Certified bond orders and charges of a C₁₂H₁₂ hydrocarbon with one pentagon in the Hubbard model

The molecule is C₁₂H₁₂, with the SMILES C=CC1=C(C=C)C(=C)C(=C)C1=C. Its 12 carbons, numbered in that order, have one π orbital each, and the 12 bonds are 1–2–3–4–5–6, 7–8, 9–10, 11–12, 3–11, 4–7, 7–9 and 9–11. The Hamiltonian is H = −Σ tᵢⱼhᵢⱼ + U Σ nᵢ↑nᵢ↓, where hᵢⱼ = Σσ (c†ᵢσ cⱼσ + h.c.) hops along a bond. The hopping tᵢⱼ is 0.9 on 2–3, 3–11, 4–5, 4–7, 7–9 and 9–11, and 1.1 on the other bonds, with U = 1.

Consider the lowest state of this finite lattice model with 12 π electrons and total spin S = Sᶻ = 0, or the equal mixture if there are several. We bound its expectation values of 12 local operators X, such as h₁₂, n₃, n₁₀↑n₁₀↓ and S₁·S₂. A bond's order is ⟨hᵢⱼ⟩/2.

Bounds are rounded outwards (lower ones down, upper ones up). Ratios and percentages come from the printed numbers.

The Hückel levels are −2.365, −1.549, −1.461, −1.100, −0.768, −0.397, 0.427, 0.674, 1.100, 1.271, 2.035 and 2.134, so 12 free electrons close a shell below a gap of 0.824. Atom by atom, the frontier orbitals are (0.33, 0.12, −0.35, −0.35, 0.12, 0.33, 0.15, 0.43, −0.10, −0.29, 0.15, 0.43) at −0.397 and (0.38, −0.15, −0.40, 0.40, 0.15, −0.38, 0.15, −0.38, 0, 0, −0.15, 0.38) at 0.427. A Lanczos vector of spin 0 over 853,776 determinants shows that the lowest singlet has ⟨H⟩ ≤ −12.5403, against −12.2807 for the best determinant found, a correlation energy of 0.2596. So that singlet's ⟨X⟩ lies between the least and greatest values over all moments that obey its ceiling on ⟨H⟩, make ⟨A†B⟩ a positive semidefinite matrix, and have ⟨A†Z⟩ = 0 for Z = Σnᵢ − 12 and the total Sᶻ and S⁺. They are also invariant under spin rotations and the symmetry (1↔6, 2↔5, 3↔4, 7↔11, 8↔12). A and B run over 1, cᵢσ, nᵢ, nᵢ↑nᵢ↓, cᵢ↑cᵢ↓ and the spins Sᵢ and the families below, together with adjoints, spin-rotated images and i ↔ j.

level | added | moments | ⟨H⟩ ≥ | room under the ceiling | room/correlation energy | seconds for all X
1 | nᵢ↓cᵢ↑ on the 12 atoms | 364 | −12.6699 | 0.1296 | 50% | 4.1
2 | Sᶻᵢcⱼ↑ + S⁻ᵢcⱼ↓ on the 12 bonds | 733 | −12.5895 | 0.0492 | 19% | 18
3 | Sᶻᵢcₖ↑ + S⁻ᵢcₖ↓ on the 17 pairs i, k two bonds apart; c†ᵢσ cⱼσ′ and cᵢσ cⱼσ′ on the 12 bonds | 1981 | −12.5613 | 0.0210 | 8.1% | 200
4 | stationarity conditions, ⟨[H, A†B]⟩ = 0, true of any eigenstate, for A and B of the form cᵢ↑ or nᵢ↓cᵢ↑ | 2062 | −12.5608 | 0.0205 | 7.9% | 240

Each end of each interval on ⟨X⟩ has its own verified certificate.

X | free electrons | level 1 | level 2 | level 3 | level 4 | symmetry-averaged trial state
h₁₂ | 1.829 | [1.52, 1.92] | [1.64, 1.88] | [1.706, 1.855] | [1.754, 1.813] | 1.796
h₂₃ | 0.778 | [0.46, 1.12] | [0.57, 0.98] | [0.637, 0.899] | [0.724, 0.805] | 0.759
h₃₄ | 1.475 | [0.97, 1.69] | [1.20, 1.62] | [1.317, 1.573] | [1.387, 1.497] | 1.467
h₃,₁₁ | 0.727 | [0.42, 1.06] | [0.53, 0.93] | [0.596, 0.851] | [0.680, 0.764] | 0.713
h₇₉ | 0.667 | [0.38, 0.94] | [0.49, 0.84] | [0.548, 0.774] | [0.631, 0.695] | 0.656
h₁₂ − h₇₉ | 1.162 | [0.73, 1.43] | [0.90, 1.32] | [0.989, 1.260] | [1.082, 1.169] | 1.140
n₃ | 1.010 | [0.85, 1.16] | [0.921, 1.098] | [0.9519, 1.0648] | [0.9943, 1.0224] | 1.0081
n₁₀ | 0.985 | [0.68, 1.30] | [0.79, 1.18] | [0.863, 1.114] | [0.961, 1.016] | 0.989
n₃↑n₃↓ | 0.255 | [0.09, 0.31] | [0.152, 0.272] | [0.178, 0.256] | [0.190, 0.242] | 0.222
n₁₀↑n₁₀↓ | 0.242 | [0.03, 0.39] | [0.08, 0.31] | [0.122, 0.265] | [0.167, 0.215] | 0.193
S₁·S₂ | −0.314 | [−0.55, 0.55] | [−0.447, −0.318] | [−0.4247, −0.3420] | [−0.3940, −0.3731] | −0.3849
S₇·S₉ | −0.042 | [−0.52, 0.52] | [−0.132, 0.007] | [−0.083, −0.017] | [−0.079, −0.021] | −0.048

Level 1 proves that bond 1–2 has a higher order than 7–9. Level 2 proves that the interaction lowers ⟨S₁·S₂⟩. Level 4 proves that the interaction lowers ⟨n₁₀↑n₁₀↓⟩. No level proves that atom 10 has a positive π charge, as in the trial state. Subtracting level 4's intervals of h₁₂ and h₇₉ would give [1.059, 1.182], 1.41 times as wide as bounding the difference itself. Stationarity narrows the intervals by 12% for S₇·S₉ up to 78% for n₁₀.

A worse trial state raises the ceiling. At level 3 the interval for h₇₉ then grows like this:

ceiling raised by | room | interval | width/√room
0 | 0.0210 | [0.548, 0.774] | 1.6
0.02 | 0.0410 | [0.501, 0.816] | 1.6
0.06 | 0.0810 | [0.434, 0.874] | 1.5
0.3 | 0.3210 | [0.195, 1.060] | 1.5

From the first row to the third, the width goes as the room to the power 0.49, near the ½ expected if the least energy at fixed ⟨X⟩ is quadratic in ⟨X⟩.